Stability against breakup of charges (−1, +2, +1, −1) of masses (3, 1.5, 1.5, 1)

Four point charges move in continuous three-dimensional space, with H = Σ pᵢ²/2mᵢ + Σᵢ<ⱼ qᵢqⱼ/rᵢⱼ and ħ = 1. Particles 1 to 4 have charges −1, +2, +1, −1 and masses 3, 1.5, 1.5, 1. E is the bottom of the spectrum, at zero total momentum. Labels such as 12 name groups of particles. Is there a bound state, and by how much?

All bounds are rounded outwards (lower ones down, upper ones up). Percentages come from the printed numbers and, except the first trial function's, are rounded down.

By the HVZ theorem the continuum starts at the lowest breakup into two fragments. A trial energy proves binding only against lower bounds on those. A fragment with no attraction counts as 0, and a pair with attraction −g/r and ν = 1/mᵢ + 1/mⱼ has −g²/(2ν). Triples are bounded below by a verified local energy (Barta) or by their pairs. Upper bounds come from Gaussians or from their own breakups. Rounded outwards:
12: g = 2, ν = 1, energy −2
13: g = 1, ν = 1, energy −0.5
24: g = 2, ν = 5/3, energy −1.2
34: g = 1, ν = 5/3, energy −0.3
123: [−2.0029200, −2.0000000], not shown to be below its pair 12
124: [−2.4539400, −2.4482256], at least 22% below its pair 12
134: [−0.5008400, −0.5000000], not shown to be below its pair 13
234: [−1.2014000, −1.2000000], not shown to be below its pair 24

The breakups are:
fragments | their charges | energy
124 + 3 | 0, +1 | [−2.4539400, −2.4482256]
12 + 34 | +1, 0 | −2.3
123 + 4 | +2, −1 | [−2.0029200, −2.0000000]
13 + 24 | 0, +1 | −1.7
234 + 1 | +2, −1 | [−1.2014000, −1.2000000]
134 + 2 | −1, +2 | [−0.5008400, −0.5000000]
14 + 23 | −2, +3 | 0
The lowest is 124 + 3.

A first trial function is exp(−Σ aᵢⱼrᵢⱼ²), with a₁₂ = 1.1, a₁₃ = 0.0019, a₂₄ = 0.14, a₃₄ = 6.9×10⁻⁴ and the rest zero. Its kinetic energy is (3/2)Σaν ≈ (3/2)(1.1 × 1 + 0.0019 × 1 + 0.14 × 5/3 + 6.9×10⁻⁴ × 5/3) ≈ 2.005. Each ⟨1/r⟩ is √(8/(πΩ)), where Ω is the pair's resistance in a network of conductances aᵢⱼ: Ω₁₂ = 0.9087, Ω₁₃ = 386.7, Ω₁₄ = 8.019, Ω₂₃ = 387.1, Ω₂₄ = 7.117, Ω₃₄ = 390.4. The potential energy is −2 × 1.674 − 0.08115 + 0.5635 + 2 × 0.08111 − 2 × 0.5982 − 0.08076 ≈ −3.981. The total, about −1.976, is 19% short of −2.4539400.

Sums of such Gaussians, with every aᵢⱼ locally optimized as a random search adds terms, under a growing cap on their widths, give in ball arithmetic the upper bounds U. Margins are relative, and rounded down.
Gaussians | U | margin below −2.4539400 | below −2.4482256 (no proof) | seconds
1 | −2.02622 | −17.5% | −17.3% | 0.1
3 | −2.35164 | −4.17% | −3.95% | 0.3
8 | −2.43416 | −0.807% | −0.575% | 0.7
20 | −2.4473192 | −0.270% | −0.0371% | 1.5
60 | −2.4481979 | −0.234% | −0.00114% | 2.8
200 | −2.4482356 | −0.233% | 4.08×10⁻⁴% | 10

The best U is 1.0×10⁻⁵ below the fragments' own upper bound, but two upper bounds prove nothing. Binding stays unproved until 124 + 3 can be shown to lie above −2.4482356. A separate splitting of H into triples gives E ≥ −2.5154, so the binding energy is at most 0.0672.

In the last trial state (⟨1/r⟩ is rounded so as to raise the energy, and ⟨r⟩ is uncertified):
pairs | qᵢqⱼ | ⟨1/r⟩ | ⟨r⟩ | ⟨r⟩ of the pair alone
12 | −2 | 1.9339 | 0.785 | 0.750
13 | −1 | 0.0079252 | 164 | 1.50
14 | +1 | 0.73456 | 1.86 | –
23 | +2 | 0.0079228 | 164 | –
24 | −2 | 0.88157 | 1.75 | 1.25
34 | −1 | 0.0079460 | 164 | 2.50